Closed-form bounds for a C₂₄H₁₈ hydrocarbon with four hexagons in the Hubbard model

The molecule is C₂₄H₁₈, with the SMILES C(C=Cc1cc2ccccc2c2ccccc12)=Cc1ccccc1. Its 24 carbons, numbered in that order, have one π orbital each, and the 27 bonds are 1–2–…–17, 18–19–…–24, 1–18, 4–17, 6–11, 12–17 and 19–24. The Hamiltonian is H = −t Σ hᵢⱼ + U Σ nᵢ↑nᵢ↓, where hᵢⱼ = Σσ (c†ᵢσ cⱼσ + h.c.) hops along a bond. Here t = 1 and U = 1, so energies are in units of t.

We bracket E₀, the lowest energy of this finite lattice model with 24 π electrons, from the bond graph and its spectrum. Working figures are rounded, while bounds come from interval arithmetic.

Bounds are rounded outwards (lower ones down, upper ones up), and working figures to the nearest. Gaps and percentages come from the printed bounds, and a percentage after “at least” is rounded down.

The graph is bipartite, with the 12 atoms 1, 3, 5, 7, 9, 11, 13, 15, 17, 19, 21 and 23 on one sublattice and 12 on the other, so by Lieb's theorem the ground state has spin 0. Its adjacency matrix A has no zero eigenvalues, and the eigenvalues are ±x, where y = x² solves y¹² − 27y¹¹ + 315y¹⁰ − … + 100 = 0. So x = 2.4766, 2.1566, 1.9702, 1.8136, 1.5336, 1.3138, 1.2126, 1.1070, 1, 0.7892, 0.7319 and 0.3354. Dropping the repulsion gives E₀ ≥ −2Σx ≥ −32.881.

At half filling the repulsion equals 0.5Σ(nᵢ − 1)². Give each atom all of its repulsion and half of each hop. Its d neighbours act as one orbital with hopping √d/2, so that star's lowest energy is 0.25 − √(0.0625 + d). With 18 of degree 2 and six of degree 3, E₀ ≥ −18×1.1862 − 6×1.5000 = −30.3516.

Langer and Mattis's bound splits H − 6 by spin, into two copies of Tσ + 0.25Σsᵢ(nᵢσ − ½), where Tσ is one spin's hopping and sᵢ = 2nᵢ,−σ − 1 = ±1 is conserved. With s the diagonal matrix of those signs, each is at least −½tr√(A² + 0.0625 − 0.25(As + sA)). Changing sign on one sublattice reverses only the last term, so by concavity it can be dropped:
E₀ ≥ 6 − tr√(A² + 0.0625) ≈ 6 − 2(2.4892 + 2.1710 + 1.9860 + 1.8307 + 1.5538 + 1.3374 + 1.2381 + 1.1349 + 1.0308 + 0.8279 + 0.7734 + 0.4183) = −27.5830, and the certified bound is E₀ ≥ −27.583.

From above, the free determinant has double occupancy 1/4 on each atom, so E₀ ≤ 6 − 2Σx ≤ −26.880.

The free determinant Φ can also be mixed with Σ(nᵢ↑ − ½)(nᵢ↓ − ½)Φ. Φ's bond orders pᵢⱼ = (sign A)ᵢⱼ run from 0.446 on 18–19 to 0.776 on 1–18. Before rounding, they have Σp⁴ = 4.327 over all pairs and Σp³ = 6.509 over bonds. By Wick's theorem the new state has norm² v = (24 + 2×4.327)/16 = 2.041, and lies (32.881 + 2×6.509)/(4v) = 5.622 above Φ. This two-state mixture has about −26.881 + 2.811 − √(2.811² + v), and gives E₀ ≤ −27.223.

With the two-state mixture, −27.583 ≤ E₀ ≤ −27.223, a gap of 1.3% of that state's binding energy from separate atoms. A matrix-product state of bond dimension 200 reaches −27.261, so at least 10% of that gap is on the upper side. The ground state is also a trial state at any other U′, with energy E₀ + (U′ − 1)D, where D = Σ⟨nᵢ↑nᵢ↓⟩. Langer and Mattis's bound is −30.062 at U′ = 0.5 and −23.481 at U′ = 2, so (−23.481 + 27.261)/1 ≤ D ≤ (−27.261 + 30.062)/0.5. The mean double occupancy D/24 therefore lies between 0.157 and 0.234.